Quantum free energy of an octic well at T = 2

With ħ and Boltzmann's constant 1, H = p²/2 + V on the whole line, and V = (1/8)x⁸ + (1/2)x². Bound F = −T ln Z, where Z = tr e^(−H/T).

Bounds are rounded outwards (lower ones down, upper ones up), and the gaps between them come from the printed numbers, unless stated otherwise.

Take a Gaussian state centred at 0 with variances 3/8 in x and 7/3 in p. By Wick, ⟨x⁸⟩ ≈ 2.0764 and ⟨x²⟩ ≈ 0.3750, so ⟨H⟩ ≈ 1.16667 + 0.25955 + 0.18750 ≈ 1.61372. The variances' product is (n + ½)² = 7/8, and that Bose occupation n gives the entropy S = (n + 1)ln(n + 1) − n ln n ≈ 0.88086. Any state has ⟨H⟩ − TS ≥ F (Gibbs–Bogoliubov), so F ≤ −0.1480.

Oscillator states |n⟩ of frequency 7/3 have ⟨H⟩ ≈ 0.0184493n⁴ + 0.0368987n³ + 0.0922467n² + 1.45475n + 0.718150, whose lowest values are 0.718, 2.320, 4.587, 8.403, 15.098. By Peierls's inequality their Boltzmann factors sum to at most Z, so all those with n ≤ 39 together give F ≤ −0.2411.

From below, V = x² − 3/8 + P with P = ((1/8)x⁴ + (1/4)x² + 3/8)(x² − 1)² ≥ 0. Dropping P lowers every level, and leaves a harmonic well with floor −3/8 and ω² = 2. The floor plus T ln(2 sinh(ω/2T)), about −0.3750 − 0.6517, gives F ≥ −1.0267.

Golden–Thompson, tr e^(A+B) ≤ tr e^A e^B, puts F above its classical value: Z ≤ √(T/2π) ∫e^(−V/T). The first factor is 0.56419, and interval arithmetic puts the integral at most 2.3008, so F ≥ −0.5218. Keeping ω²x²/2 with the kinetic energy, for ω = 2, Mehler's kernel gives Z ≤ √(ω/(2π sinh(ω/T))) ∫exp((κx² − V)/T) with κ = ω²/2 − Tω tanh(ω/2T) ≈ 0.1515. The first factor is 0.52044, and with κ unrounded the integral is at most 2.3999, so F ≥ −0.4447.

Jensen's inequality for paths about their centroid (Feynman–Hibbs) smears V with variance 1/(12T) = 1/24 into (1/8)x⁸ + (7/48)x⁶ + (35/768)x⁴ + (4643/9216)x² + 18467/884736. The same formula then bounds Z from below, with an integral of at least 2.13116, so F ≤ −0.3686. Binding paths to their centroid with frequency ω = 3 (Feynman–Kleinert) cuts the variance to v = (T/ω²)(u coth u − 1) ≈ 0.040183, where u = ω/2T, and adds T ln(sinh u/u) − ω²v/2 ≈ 0.00328. The potential is then about 0.1250x⁸ + 0.1406x⁶ + 0.04239x⁴ + 0.5034x² + 0.02341. Unrounded, it gives an integral of at least 2.13365, so F ≤ −0.3709.

Another split, picked for its gap in a larger basis, is V = (133/16)x² − 1875/128 + P with P = ((1/8)x⁴ + (5/8)x² + 75/32)(x² − 5/2)². Now keep P, and let Π project on the harmonic well's lowest states. The levels of ΠHΠ bound F from above. Replacing P by the smaller PΠ(ΠPΠ)⁻¹ΠP (Bazley–Fox) bounds it from below, and changes only finitely many harmonic levels, so the rest sum exactly. Gaps are relative to the estimated mean energy above V's minimum, Δ ≈ 1.62.
states | F ≥ | F ≤ | gap/Δ | time
2 | −5.082 | 0.506 | 345% | <0.01 s
4 | −0.819 | −0.140 | 42% | <0.01 s
6 | −0.394 | −0.349 | 2.8% | <0.01 s
8 | −0.384 | −0.370 | 0.86% | <0.01 s
12 | −0.37863 | −0.37772 | 0.056% | <0.01 s
16 | −0.378338 | −0.378241 | 0.0060% | <0.01 s
24 | −0.3783069 | −0.3783055 | 8.6×10⁻⁵% | <0.01 s
32 | −0.3783068 | −0.3783065 | 1.9×10⁻⁵% | <0.01 s
With 12 states the first levels lie in [0.6341, 0.6343], [2.1996, 2.2003], [4.372, 4.376], [7.127, 7.137], [10.38, 10.41]. With the first split, 12 states would leave an unrounded gap of 2.4% of Δ. That split's harmonic bound beats the first row's lower bound.

These are the bounds on F over a range of temperatures, with each simple method's parameters chosen anew.
T | harmonic: F ≥ | classical: F ≥ | Mehler: F ≥ | 32 states | Gaussian: F ≤ | Peierls: F ≤ | Hibbs: F ≤ | Kleinert: F ≤
8 | −12.608 | −9.757 | −9.708 | [−9.645, −9.644] | −8.389 | −9.077 | −9.642 | −9.642
4 | −4.266 | −3.004 | −2.943 | [−2.876, −2.875] | −2.319 | −2.583 | −2.871 | −2.872
2 | −1.027 | −0.522 | −0.445 | [−0.379, −0.378] | −0.148 | −0.241 | −0.368 | −0.370
1 | 0.109 | 0.260 | 0.361 | [0.423, 0.424] | 0.515 | 0.494 | 0.445 | 0.438
1/2 | 0.443 | 0.412 | 0.554 | [0.612, 0.613] | 0.655 | 0.654 | 0.667 | 0.635